Gap at charge neutrality of a Dirac cone in a centred rectangular superlattice with plane group cm

In the infinite plane, H = σ·p + U + mσz with p = −i∇ and

U = 0.8 C₁ + 0.5 C₂
m = 0.3
C₁ = cos x sin y
C₂ = sin 2y

The coordinates are the phases of the reciprocal basis vectors b₁ and b₂, the second anticlockwise of the first, and energies are in units of ħ|b₁| times the cone's velocity. Reciprocal vectors G = (h, j) have integer entries with h + j even, and |G|² = h² + 1.5j². Number the bands in order as …, −1, 1, …, continuing from the bare cones. Bound Δ = min E₁(k) − max E₋₁(k). Γ is the point k = 0.

Bounds, including those on ‖W‖ and |k| below, are rounded outwards (lower ones down, upper ones up). Percentages and bounds on Δ come from the printed numbers.

Subdivision bounds the two entries of W = U + mσz: −0.83 ≤ 0.3 + 0.8 C₁ + 0.5 C₂ ≤ 1.43 and −1.43 ≤ −0.3 + 0.8 C₁ + 0.5 C₂ ≤ 0.83. So ‖W‖ ≤ 1.43.

H has no lowest level, so a truncated matrix A gives no bound by itself. In the window |E| < 0.93, and for |k| ≤ 1.021, an omitted wave keeps a margin d = |G| − 1.021 − 1.43 − 0.93. If every d is positive, the omitted block of H − E has an inverse between ±1/d, even while W is being switched on. So by the Schur complement, with N states kept, bands −1 and 1 lie between levels N/2 and N/2 + 1 of A − R and the same levels of A + R, where R = Σ W|p⟩⟨p|W/d over the omitted states. A bound counts only if it falls inside the window. Where a coarse search puts the edges:

states | least d | E₋₁ at (0, 0), in A | certified | E₁ at (0, 0), in A | certified
18 | (√10 − 1.021) − 2.36 ≈ −0.22 | −0.2504 | no bound | 0.2504 | no bound
46 | (√22 − 1.021) − 2.36 ≈ 1.31 | −0.2480 | [−0.2492, −0.2469] | 0.2480 | [0.2469, 0.2492]
82 | (√36 − 1.021) − 2.36 ≈ 2.62 | −0.24787 | [−0.24791, −0.24783] | 0.24787 | [0.24783, 0.24791]

In A, E₋₁ is too low with 18 or 46 states, and E₁ is too high with 18 or 46 states. The lattice's symmetries, with the spin turned to match and time reversed for each reflection, leave 1/2 of the zone, a polygon with corners (1, 0), (−1, 0), (1, 1/6), (0, 5/6) and (−1, 1/6).

k | bare cones | E₋₁ | E₁
(0, 0) | 0, 0 | [−0.248, −0.247] | [0.247, 0.248]
(1/2, 1/2) | −0.79, 0.79 | [−0.695, −0.694] | [0.694, 0.695]
(1, 0) | −1.00, 1.00 | [−0.808, −0.807] | [0.807, 0.808]
(1, 1/6) | −1.02, 1.02 | [−0.796, −0.794] | [0.794, 0.796]

A is affine in k. On a triangle, the top Ritz value of A + R in the centre's states up to band −1 is convex, and so greatest at a corner. Six triangles give E₋₁ ≤ −0.132:

corners | top Ritz value there
(−1/2, 1/24), (−1, 0), (−1, 1/6) | −0.488, −0.799, −0.783
(0, 1/12), (−1/2, 1/24), (−1, 1/6) | −0.132, −0.499, −0.737
(0, 1/12), (0, 5/6), (−1, 1/6) | −0.173, −0.599, −0.583
(1, 0), (−1, 0), (0, 1/12) | −0.179, −0.202, −0.257
(1, 0), (0, 5/6), (0, 1/12) | −0.514, −0.590, −0.174
(1, 0), (1, 1/6), (0, 5/6) | −0.682, −0.727, −0.425

For E₁, add to A − R a large multiple of the projector on the centre's states up to band −1. By its rank, the least eigenvalue is still at most the level that bounds E₁. That is concave, and so least at a corner. Six triangles give E₁ ≥ 0.131:

corners | least eigenvalue there
(−1/2, 1/24), (−1, 0), (−1, 1/6) | 0.488, 0.799, 0.783
(0, 1/12), (−1/2, 1/24), (−1, 1/6) | 0.131, 0.499, 0.736
(0, 1/12), (0, 5/6), (−1, 1/6) | 0.172, 0.596, 0.580
(1, 0), (−1, 0), (0, 1/12) | 0.172, 0.195, 0.257
(1, 0), (0, 5/6), (0, 1/12) | 0.510, 0.587, 0.173
(1, 0), (1, 1/6), (0, 5/6) | 0.680, 0.726, 0.420

Conversely, E₋₁ ≥ −0.24791 at Γ and E₁ ≤ 0.24791 there too, so Δ ≤ 0.49582. The slack is the distance to that, as a share of its size. Now bisect the worst cell repeatedly, each half keeping its parent's bound if that is better.

triangles | max E₋₁ ≤ | min E₁ ≥ | Δ ≥ | slack | time
6 + 6 | −0.132 | 0.131 | 0.263 | 47% | 0.1 s
24 + 24 | −0.184 | 0.184 | 0.368 | 26% | 0.6 s
100 + 100 | −0.24774 | 0.24774 | 0.49548 | 0.069% | 2.5 s

So 0.49548 ≤ Δ ≤ 0.49582. Discarding the cells whose bounds rule them out puts the maximum within 0.036 of Γ and the minimum within 0.036 of Γ, up to symmetry.